First hole band in a continuum model of alternately twisted trilayer MoTe₂ at 4.5°

Take a moiré period of 4.5 nm and a mass of 0.6 mₑ, rounded so that a wave p = (h, j), in reciprocal vectors 60° apart, costs 165|p|² = 165(h² + hj + j²) meV. Summing over g = (1, 0), (−1, 1), (0, −1), and with illustrative couplings, one valley's holes see −42 Σ cos(g·r + 128°) in layer 1, −84 Σ cos(g·r − 128°) in layer 2 and −42 Σ cos(g·r + 128°) in layer 3. Tunnelling out of layer 2 multiplies by −9 Σ exp(iq·r), over q = (−1/3, −1/3), (2/3, −1/3), (−1/3, 2/3). Bloch vector k has p = k + G + K in layers 1 and 3 and k + G − K in layer 2, with K = (1/3, 1/3). G is any reciprocal vector. With bands E₁(k) ≤ E₂(k) ≤ …, bound the first one's width W and the gap Δ = min E₂ − max E₁, and test whether the band is topological.

Bounds not marked as approximate are rounded outwards (lower ones down, upper ones up), scaled squared distances up and margins down. Percentages and bounds on W and Δ come from the printed numbers.

The potential is at least −249.6 and the tunnelling at most 38.2 in norm, so H ≥ 165|p|² − 287.8. Using that on the waves beyond a cutoff, in the Schur complement, gives a lower matrix to set against Ritz's. At Γ and ±K, combine each wave with its turns by 120°, which takes (1, 0) to (−1, 1), and by 240°, weighted by 1, ωᵐ and ω²ᵐ, with ω = exp(2πi/3). H conserves this rotation index m, and the waves with |p|² ≤ 1/3 give these small matrices:

k | m | layer: diagonal entry | size of coupling | lowest level ≤ | with more waves
Γ | 0 | 1: 55 − 42 cos 128° ≈ 80.86; 2: 55 − 84 cos 128° ≈ 106.72; 3: 55 − 42 cos 128° ≈ 80.86 | 18, 18 | 65.24 | [53.49, 53.50]
Γ | 1 | 1: 55 − 42 cos 248° ≈ 70.73; 2: 55 − 84 cos 248° ≈ 86.47; 3: 55 − 42 cos 248° ≈ 70.73 | 9, 9 | 63.64 | [47.30, 47.31]
Γ | 2 | 1: 55 − 42 cos 8° ≈ 13.41; 2: 55 − 84 cos 8° ≈ −28.18; 3: 55 − 42 cos 8° ≈ 13.41 | 9, 9 | −31.76 | [−68.90, −68.89]
K | 0 | 1: 55 − 42 cos 128° ≈ 80.86; 2: 0; 3: 55 − 42 cos 128° ≈ 80.86 | 9√3, 9√3 | −5.61 | [−75.56, −75.55]
K | 1 | 1: 55 − 42 cos 8° ≈ 13.41; 3: 55 − 42 cos 8° ≈ 13.41 | 0 | 13.41 | [0.73, 0.74]
K | 2 | 1: 55 − 42 cos 248° ≈ 70.733; 3: 55 − 42 cos 248° ≈ 70.733 | 0 | 70.74 | [60.22, 60.23]
−K | 0 | 1: 0; 2: 55 − 84 cos 128° ≈ 106.72; 3: 0 | 9√3, 9√3 | −4.37 | [−21.96, −21.95]
−K | 1 | 2: 55 − 84 cos 8° ≈ −28.18 | – | −28.18 | [−68.63, −68.62]
−K | 2 | 2: 55 − 84 cos 248° ≈ 86.47 | – | 86.47 | [58.71, 58.72]

In the whole zone |k| ≤ 1/√3, and one lower matrix serves for all levels below 3 if the omitted waves lie higher:

waves | omitted waves at least | upper − lower for E₁ and E₂ at the corners
36 | 165(√(13/3) − 1/√3)² − 287.8 ≈ 86 | up to about 29
63 | 165(√(19/3) − 1/√3)² − 287.8 ≈ 333 | up to about 1.1
108 | 165(√(31/3) − 1/√3)² − 287.8 ≈ 860 | up to about 0.014
162 | 165(√(49/3) − 1/√3)² − 287.8 ≈ 1692 | up to about 4.9×10⁻⁵

The rotations and a mirror with complex conjugation leave 1/6 of the zone, a triangle with corners Γ = (0, 0), K′ = (2/3, −1/3) and K = (1/3, 1/3) (K′ is equivalent to −K). Cut it into cells, and let μ ≤ E₁ be the lower matrix's least eigenvalue. For any point c, μ − 165|k − c|² is concave in k, so its least value at the corners bounds the whole cell. With rounded entries, four triangles give E₁ ≥ −83.19:

corners | μ there | c | 165 × squared distance to c | least difference
Γ, (1/3, −1/6), (1/6, 1/6) | −68.90, −69.58, −72.02 | (0.17, 0.03) | 5.76, 5.49, 3.01 | −75.07
(1/6, 1/6), (1/3, −1/6), K | −72.02, −69.58, −75.56 | (0.33, 0.12) | 3.51, 13.41, 7.63 | −83.19
(1/3, −1/6), (1/2, 0), K | −69.58, −71.96, −75.56 | (0.33, 0.12) | 13.41, 3.78, 7.63 | −83.19
(1/3, −1/6), K′, (1/2, 0) | −69.58, −68.63, −71.96 | (0.49, −0.13) | 5.22, 6.05, 3.02 | −74.98

From above, freeze each cell's lowest state at its centre. Its energy is convex in k, so the corners prove E₁ ≤ −57.49:

corners | frozen state's energy there
Γ, (1/3, −1/6), (1/6, 1/6) | −63.68, −65.02, −66.57
(1/6, 1/6), (1/3, −1/6), K | −70.80, −57.54, −66.71
(1/3, −1/6), (1/2, 0), K | −57.49, −70.72, −66.75
(1/3, −1/6), K′, (1/2, 0) | −64.96, −63.34, −66.48

E₂ is bounded from below like E₁, after adding to the lower matrix a large multiple of the projector on the centre's lowest state, which has rank one. Conversely, E₁ ≤ −75.55013 at K, E₁ ≥ −68.62788 at −K and E₂ ≤ −21.95756 at K′, so Δ ≤ 46.67032 and W ≥ 6.92225. The slack is the distance to that, as a share of it. Now bisect the worst cell repeatedly, each half keeping its parent's bound if that is better. Here the corner values and distances aren't rounded.

triangles, at most | min E₁ ≥ | max E₁ ≤ | min E₂ ≥ | W ≤ | slack | time
4 | −83.10 | −57.49 | −22.31 | 25.61 | 270% | 0.7 s
16 | −75.63 | −66.23 | −21.96 | 9.40 | 36% | 3.2 s
64 | −75.551 | −68.587 | −21.958 | 6.964 | 0.60% | 7.8 s
256 | −75.55015 | −68.62783 | −21.95764 | 6.92232 | 0.0010% | 13 s

So 6.92225 ≤ W ≤ 6.92232 and 46.67019 ≤ Δ ≤ 46.67032 meV. The band is isolated, with Δ/W ≥ 6.7, and has m = 2, 0 and 1 at Γ, K and −K. Up to sign, their sum is the Chern number modulo 3, so that is a multiple of 3, perhaps zero.

As the bias (half of which is added to layer 1, and half taken from the last layer) varies from its 0 meV, these are the lowest state's m and the least margin by which it lies below the next:

bias | Γ | K | −K
0 | 2, by 70 | 0, by 76 | 1, by 46
5 | 2, by 68 | 0, by 74 | 1, by 45
15 | 2, by 63 | 0, by 69 | 1, by 40
40 | 2, by 50 | 0, by 56 | 1, by 28
80 | 2, by 31 | 0, by 37 | 1, by 8.6